A dodecomino in the magnetic field B = 1.5

· ■ ■ ·
■ ■ ■ ■
■ ■ ■ ■
· ■ ■ ·

These unit squares have the origin at the picture's lower left corner. Bound the lowest eigenvalue λ₁ of the continuum (−i∇ − A)², with curl A = B and hard walls.

Bounds, including that on |A|, are rounded outwards (lower ones down, upper ones up). Percentages come from the printed bounds.

The flux is 1.5×12/2π = 2.86 quanta. Take A = B(−0.5y + 1, 0.5x − 1).

hull corner | A/B | squared
(3, 4) | (−1, 0.5) | 1.25
(1, 4) | (−1, −0.5) | 1.25
(0, 3) | (−0.5, −1) | 1.25
(0, 1) | (0.5, −1) | 1.25
(1, 0) | (1, −0.5) | 1.25
(3, 0) | (1, 0.5) | 1.25
(4, 1) | (0.5, 1) | 1.25
(4, 3) | (−0.5, 1) | 1.25

So |A| ≤ 1.12B, and by the triangle inequality no √λₙ moves faster than 1.12 per unit of B. If the bound so carried for level n exceeds Ritz value n − 1, Lehmann–Goerisch restores tight lower bounds below n. Each step thus spends at least one level. At B = 0, where Lehmann–Goerisch starts the chain from Liu's bound on a higher level, 1.8652 ≤ λ₁ ≤ 1.8655. Each row carries one bound to the next field, checks it against the Ritz value below it, and encloses λ₁ there.

at the old B | new B | carried bound | Ritz | λ₁
λ₁₄ ≥ 19.73 | 0.23 | (√19.73 − 0.2576)² ≥ 17.50 | λ₁₃ ≤ 17.38 | 1.874 to 1.875
λ₁₂ ≥ 17.21 | 0.47 | (√17.21 − 0.2688)² ≥ 15.05 | λ₁₁ ≤ 14.93 | 1.902 to 1.903
λ₉ ≥ 14.55 | 0.78 | (√14.55 − 0.3472)² ≥ 12.02 | λ₈ ≤ 11.92 | 1.966 to 1.968
λ₈ ≥ 11.90 | 0.92 | (√11.90 − 0.1568)² ≥ 10.84 | λ₇ ≤ 10.64 | 2.006 to 2.007
λ₇ ≥ 10.57 | 1.05 | (√10.57 − 0.1456)² ≥ 9.644 | λ₆ ≤ 9.549 | 2.048 to 2.049
λ₆ ≥ 9.456 | 1.16 | (√9.456 − 0.1232)² ≥ 8.713 | λ₅ ≤ 8.672 | 2.087 to 2.089
λ₅ ≥ 8.649 | 1.5 | (√8.649 − 0.3808)² ≥ 6.554 | λ₄ ≤ 6.161 | 2.23308 to 2.23340

After 7 steps with 1721 quintic functions (2.6 s), 2.23308 ≤ λ₁ ≤ 2.23340, a width of 0.087% of the magnetic shift, which is about 2.23340 − 1.8652 = 0.3682. Also 3.698 ≤ λ₂ ≤ 3.700 and 5.653 ≤ λ₃ ≤ 5.657. The Landau bound λ₁ ≥ B reaches 67% of λ₁, and the diamagnetic bound, which is the field-free 1.8652, reaches 84%. Uncertified, the field-free state has the position covariance C ≈ [0.363, 0; 0, 0.363], so its shift B² det C/tr C ≈ 0.408 in the best linear gauge is 1.11 times the true one.